Consistent marginals for the spin-1 Heisenberg bond-alternating chain with four-spin exchange

Each cell n ∈ ℤ has spins aₙ and bₙ of length 1 (ħ = 1), and

H = Σₙ [aₙ·bₙ + 0.75 bₙ·aₙ₊₁ − 0.5 [(aₙ·bₙ)(aₙ₊₁·bₙ₊₁) + (bₙ·aₙ₊₁)(bₙ₊₁·aₙ₊₂)]].

Bound the ground-state energy per cell, e, by requiring a cluster's density matrix to look translation invariant.

Gaps and percentages come from the printed, rounded numbers, unless stated otherwise.

On the consecutive sites a₁, b₁, a₂, b₂, a₃ (written a₁…a₃), sharing each term equally among its copies gives

K = (1/2) (a₁·b₁ + a₂·b₂) + (3/8) (b₁·a₂ + b₂·a₃) − (1/2) [(a₁·b₁)(a₂·b₂) + (b₁·a₂)(b₂·a₃)],

whose translates add up to H. The lowest sectors of K begin at −3.994 for total spin 0 (6 multiplets), −4.84312 for 1 (15) and −2.968 for 2 (15). So e ≥ −4.8432 (bounds are verified and rounded outwards). Averaged over translations, the true state has the same reduced density matrix (marginal) on a₁b₁a₂ and a₂b₂a₃, and minimizing ⟨K⟩ under that condition raises the bound to −4.8018. To see what matters, each row below requires one more operator to have the same mean on all its copies in the cluster. Each was picked for its gain and simplicity, from up to 13 tried at that step.

operator | copies' means in the previous optimal density matrix | e ≥ | part of the full gain so far | lost if only this row is dropped (from unrounded values)
bₙ·aₙ₊₁ | −1.21, −1.37 | −4.8231 | 49% | 10%
{aₙ·aₙ₊₁, aₙ₊₁·bₙ} (anticommutator) | −2.78, −2.58 | −4.8130 | 73% | 0.8%
(aₙ·bₙ)² | 2.82, 2.94 | −4.8063 | 89% | 14%
aₙ·bₙ | −1.545, −1.535 | −4.8053 | 92% | 10%
(bₙ·aₙ₊₁)² | 2.454, 2.425 | −4.8027 | 98% | 7%
{bₙ·aₙ, aₙ·aₙ₊₁} (anticommutator) | −2.499, −2.484 | −4.8019 | 99.8% | 2%

The multipliers of these conditions add terms that cancel between translates. Rounded, they give the certificate

K′ = −0.3 a₁·b₁ + 1.3 a₂·b₂ + 1.2 b₁·a₂ − 0.45 b₂·a₃ − 0.5 (a₁·b₁)(a₂·b₂) − 0.5 (b₁·a₂)(b₂·a₃) + 0.05 {a₁·a₂, a₂·b₁} − 0.05 {a₂·a₃, a₃·b₂} − 0.4 (a₁·b₁)² + 0.4 (a₂·b₂)² + 0.3 (b₁·a₂)² − 0.3 (b₂·a₃)² − 0.1 {b₁·a₁, a₁·a₂} + 0.1 {b₂·a₂, a₂·a₃}.

The lowest sectors of K′ begin at −3.974 for total spin 0, −4.8023 for 1 and −3.543 for 2. So e ≥ −4.8023. The last row's −4.8019 uses the multipliers before rounding, and the full −4.8018 uses all the conditions, in separate certificates.

Matrix-product states of bond dimension χ give e ≤ −4.210 (χ = 2), −4.403 (χ = 4), −4.516 (χ = 8), −4.523 (χ = 16) and −4.524 (χ = 32). The best product state found has −2.750, so the correlation energy is about 1.774. The table's three lower bounds impose no condition, equal means for the terms of H, and equal marginals. The gap from the third to −4.524 is given relative to the correlation energy.

best cluster tried of each length | states | no condition | terms of H | marginals | gap | time
a₁…a₃ | 243 | −4.8432 | −4.821 | −4.8018 | 16% | 0.2 s
a₁…b₃ | 729 | −4.831 | −4.817 | −4.8017 | 16% | 0.2 s
a₁…a₄ | 2187 | −4.730 | −4.665 | −4.658 | 7.6% | 0.7 s
a₁…b₄ | 6561 | −4.712 | −4.662 | −4.658 | 7.6% | 7 s

Hence −4.658 ≤ e ≤ −4.524. The lower bound comes from the marginals on a₁…a₄, by a separate certificate that is not printed. On a₁…b₄, operators outside H close 3% of the gap left at −4.662.

uncertified mean | optimum on 5 spins | on 8 | trial state
aₙ·bₙ | −1.539 | −1.536 | −1.490
bₙ·aₙ₊₁ | −1.274 | −1.241 | −1.277
(aₙ·bₙ)(aₙ₊₁·bₙ₊₁) | 2.618 | 2.540 | 2.332
(bₙ·aₙ₊₁)(bₙ₊₁·aₙ₊₂) | 1.997 | 1.840 | 1.820
{aₙ·aₙ₊₁, aₙ₊₁·bₙ} | −2.667 | −2.587 | −2.449
(aₙ·bₙ)² | 2.869 | 2.826 | 2.654
(bₙ·aₙ₊₁)² | 2.427 | 2.340 | 2.302
{bₙ·aₙ, aₙ·aₙ₊₁} | −2.492 | −2.396 | −2.331

The optimum has entropy 1.59 bits on a₁…a₃ but 2.13 on a₁b₁a₂, a drop that no translation-invariant state can have. On a₁…b₄ the drop is 1.8 bits.

With coefficient g on O = (aₙ·bₙ)(aₙ₊₁·bₙ₊₁) + (bₙ·aₙ₊₁)(bₙ₊₁·aₙ₊₂), equal marginals within a₁…a₄ and freshly optimized trial states with χ ≤ 16 give:

g | e ≥ | e ≤ | product state | gap | ⟨O⟩ at the optimum | in the trial state
−0.25 | −3.568 | −3.488 | −2.250 | 6.5% | 4.329 | 4.122
−0.5 | −4.658 | −4.523 | −2.750 | 7.6% | 4.380 | 4.149
−0.75 | −5.757 | −5.562 | −3.250 | 8.4% | 4.411 | 4.164
−1 | −6.862 | −6.604 | −3.750 | 9.0% | 4.432 | 4.173
−1.5 | −9.085 | −8.693 | −4.750 | 9.9% | 4.457 | 4.183